Temple's bound with a proved gap for the cinnamyl radical in the Hubbard model

The molecule is C₉H₉, with the SMILES [CH2]C=Cc1ccccc1. Its nine carbons, numbered in that order, have one π orbital each, and the nine bonds are 1–2–…–9 and 4–9. The Hamiltonian is H = −t Σ hᵢⱼ + U Σ nᵢ↑nᵢ↓, where hᵢⱼ = Σσ (c†ᵢσ cⱼσ + h.c.) hops along a bond. Here t = 1 and U = 0.5, so energies are in units of t.

With nine π electrons and total spin 3/2, this finite lattice model has 5,760 multiplets, with energies E₀ ≤ E₁ ≤ …. We bound E₀ from both sides, using only products of the Hamiltonian with vectors.

Bounds are rounded outwards: lower ones (including Temple's ρ) down, and upper ones (the mean energies) up. Differences and percentages come from the printed numbers.

Temple's inequality says that a state with mean energy m and variance σ² gives E₀ ≥ m − σ²/(ρ − m), provided that m < ρ ≤ E₁. It follows from ⟨(H − E₀)(H − ρ)⟩ ≥ 0. A Ritz value for E₁ is an upper bound, so it can't serve as ρ. But the repulsion is positive, so no level Eⱼ falls as U grows, and at U = 0 all are known. The Hückel levels are ±2.1490, ±1.5434, ±1 (twice) and 0. Listing their occupations from the lowest up, the free quartets begin:

level | occupations | energy
E₀–E₃ | 221211, 2212101, 222111, … | −9.3848
E₄–E₇ | 22121001, 22211001, 212211, … | −8.8414
E₈–E₁₁ | 2212011, 2221011, 221121, … | −8.3848
E₁₂ | 21221001 | −8.2980
E₁₃–E₁₆ | 221210001, 222110001, 122211, … | −8.2358
E₁₇–E₂₆ | 22120101, 22210101, 22120011, … | −7.8414

The free E₁ gives ρ = −9.385, but at U = 0.5 the best trial state has m = −8.501878, which is above it. So start from E₁₇ ≥ −7.842 and raise U in steps, with the start and the steps planned from the numerical low spectrum up to the final U. Eⱼ ≥ x means that at most j levels lie below x, so finding i of them in a window under x leaves at most j − i below the window, there and at all larger U. Residuals verify each value to 10⁻⁴ (0.05 s in all, without the planning).

U | known | eigenvalues found below that | conclusion
0.15 | E₁₇ ≥ −7.842 | −7.9212, −7.9246, −7.9546, −7.9584, −8.0221, −8.0684, −8.0768, −8.0828, −8.1080 | E₈ ≥ −8.109
0.35 | E₈ ≥ −8.109 | −8.1241, −8.1327, −8.1663, −8.2264 | E₄ ≥ −8.227
0.5 | E₄ ≥ −8.227 | −8.3572, −8.4160, −8.4479 | E₁ ≥ −8.448

So ρ = −8.448 is valid at U = 0.5, whereas such a chain from E₄ or E₈ is estimated to end near −8.91 or −8.63. The trial states are Lanczos vectors grown from the best combination of the four lowest free quartets, which has Σ⟨nᵢ↑nᵢ↓⟩ = 1.843, and so m ≈ −9.3848 + 0.5×1.843. The tridiagonal matrix begins with −8.46, −3.54, −3.41, −1.38, −0.20 on its diagonal and 0.40, 1.80, 2.52, 3.82 beside it. Lehmann's bound is Temple's for the vector of the same Krylov space that makes it highest. Widths are shares of the 0.0389 that m gains in all.

Lanczos steps | m ≥ E₀ | σ² | ρ − m | Temple | width | Lehmann | width
0 | −8.46296 | 0.159 | 0.01496 | −19.1 | 27345% | −19.1 | 27345%
1 | −8.495 | 0.0210 | 0.047 | −8.95 | 1170% | −8.90 | 1041%
2 | −8.4998 | 0.00673 | 0.0518 | −8.63 | 335% | −8.596 | 247%
3 | −8.500 | 0.00303 | 0.052 | −8.559 | 152% | −8.537 | 95%
4 | −8.5015 | 0.001311 | 0.0535 | −8.527 | 66% | −8.516 | 37%
6 | −8.5018 | 0.000276 | 0.0538 | −8.5070 | 13% | −8.5047 | 7.5%
8 | −8.50187 | 0.000036 | 0.05387 | −8.50254 | 1.7% | −8.50231 | 1.1%
10 | −8.501878 | 0.0000038 | 0.053878 | −8.501949 | 0.18% | −8.501927 | 0.13%

Taking E₀ ≈ −8.501878, after two steps the upper bound is off by 0.0021 and Temple's by 0.13. The inequality allows the admixed states to sit at ρ, 0.0539 above E₀, while their typical excitation energy σ²/(m − E₀) is 0.00673/0.0021 ≈ 3.2. Temple's last bound is −8.501949, and Lehmann's best gives −8.501927 ≤ E₀ ≤ −8.501878. This quartet is nondegenerate, with the next at least 0.053878 higher.